Zero-point isotope shift between ²⁴Mg¹⁹F⁺ and ²⁶Mg¹⁹F⁺

The ¹Σ⁺ state of ²⁴Mg¹⁹F⁺, not rotating, is modelled in cm⁻¹ on the whole line by

H = −4.07082 d²/dx² + V, V = 41450y² − 2800y³ + 5300y⁴ − 800y⁵, y = 1 − e⁻ˣ < 1.

Here x = 1.6(r − 1.702) for a bond length r in Å, and the reduced mass 10.6012 u gives the kinetic coefficient K = 4.07082. V was fitted to CCSD(T)/def2-TZVPP energies from 1.49 to 2.07 Å (rms error 4 cm⁻¹ about its unrounded minimum) and made to keep a single well outside that range; the rounded numbers define H.

For ²⁶Mg¹⁹F⁺ (reduced mass 10.9741 u) V is the same and K = 3.93249. With E(K) the lowest eigenvalue, bound Δ = E(4.07082) − E(3.93249), and the rms spread of r in ²⁴Mg¹⁹F⁺. All claims are about this model, not about experiment.

Bounds, including derived ones and any figure marked "at least", are rounded outwards (lower ones down, upper ones up). Percentages of Δ come from the printed bounds, and ⟨V⟩ is the printed upper bound less the kinetic energy.

Sturm's theorem gives V ≥ 41063y², a Morse curve, so at each K used below

E(K) ≥ √(41063K) − K/4.

This is 407.83 for ²⁴Mg¹⁹F⁺ and 400.86 for ²⁶Mg¹⁹F⁺. The state exp(−px − be⁻ˣ) has kinetic energy Kp/2. For ²⁴Mg¹⁹F⁺, p = 100.55 and b = 101.1 give 204.66048 and ⟨V⟩ ≈ 205.40544, so E ≤ 410.06592, with energy variance 7.197. For ²⁶Mg¹⁹F⁺, p = 102.35 and b = 102.9 give 201.24518 and ⟨V⟩ ≈ 201.80531, so E ≤ 403.05049, with energy variance 6.735. From V ≥ 41000y², the next levels are at least 1216.4 and 1195.7. Temple's inequality subtracts 7.197/806.33 and 6.735/792.65, leaving the lower bounds 410.05698 and 403.04198.

Subtracting gives 4.7 ≤ Δ ≤ 9.3 with the Morse bound. But H is linear in K, so E(K) is concave, and the slope Δ/0.13833 lies between those of chords reaching a distance h further out on either side, to fictitious masses. Errors in E are then multiplied by 0.13833/h, while curvature costs more as h grows. With h = 0.6, the Morse formula gives E(4.67082) ≥ 436.77 and E(3.33249) ≥ 369.08, so

(436.77 − 410.06592)/0.6 ≤ Δ/0.13833 ≤ (403.05049 − 369.08)/0.6, or 6.1 ≤ Δ ≤ 7.9.

The table repeats this with three grades of bound on E, each also calculated at the fictitious masses. The last multiplies the trial state by a sextic in y (4 ms per mass), which gives [410.0632285, 410.0632286] and [403.0478737, 403.0478738] for the two real ones.

Δ from | Morse | Temple | Temple, 7 functions
subtraction | [4.7, 9.3] | [7.006, 7.024] | [7.0153547, 7.0153549]
h = 2 | [6.0, 8.5] | [6.2, 8.4] | [6.2, 8.4]
h = 0.6 | [6.1, 7.9] | [6.71, 7.38] | [6.71, 7.38]
h = 0.2 | [5.2, 8.7] | [6.86, 7.18] | [6.87, 7.17]
h = 0.04 | [−1, 15] | [6.90, 7.13] | [6.93, 7.10]
h = 0.008 | [−32, 45] | [6.79, 7.23] | [6.95, 7.09]

With the Morse bound, chords at h = 0.6 narrow the width from 66% of Δ to 26%. With Temple's, subtraction (0.26% of Δ) beats the best chords (3.3%, at h = 0.04). With 7 functions, subtraction (2.9×10⁻⁶% of Δ) beats the best chords (2.0%, at h = 0.008). The table's best ends give 7.0153547 ≤ Δ ≤ 7.0153549 cm⁻¹. The harmonic rule √41450·(√4.07082 − √3.93249) = 7.0396 is too high by at least 0.024; less the Morse term 0.13833/4 it is 7.0050, too low by at least 0.010.

The slope dE/dK is ⟨−d²/dx²⟩. Chords to K = 4.07082 ± 0.004, with 11 functions, put it between 50.266 and 50.291, so Heisenberg's inequality gives Var x ≥ 1/(4·50.291). In the other direction, the sum rule Σₙ(Eₙ − E₀)|x₀ₙ|² = 4.07082 gives Var x ≤ 4.07082/(E₁ − E₀). From V ≥ 41200(y − 0.0005)² − 2, E₂ ≥ 2019, and Lehmann's method with 10 functions proves E₁ − E₀ ≥ 814.06. Dividing by the scale 1.6 Å⁻¹, the rms spread of r in ²⁴Mg¹⁹F⁺ lies in [4.406, 4.420] pm. A grid solution has 4.413 pm, with 0.57% of the sum rule beyond n = 1 (both uncertified). The harmonic value 4.39951 pm is too low by at least 0.0064 pm.

Gaps and ratios use the printed bounds unless stated. Intermediate decimals and uncertified values are each rounded from full precision.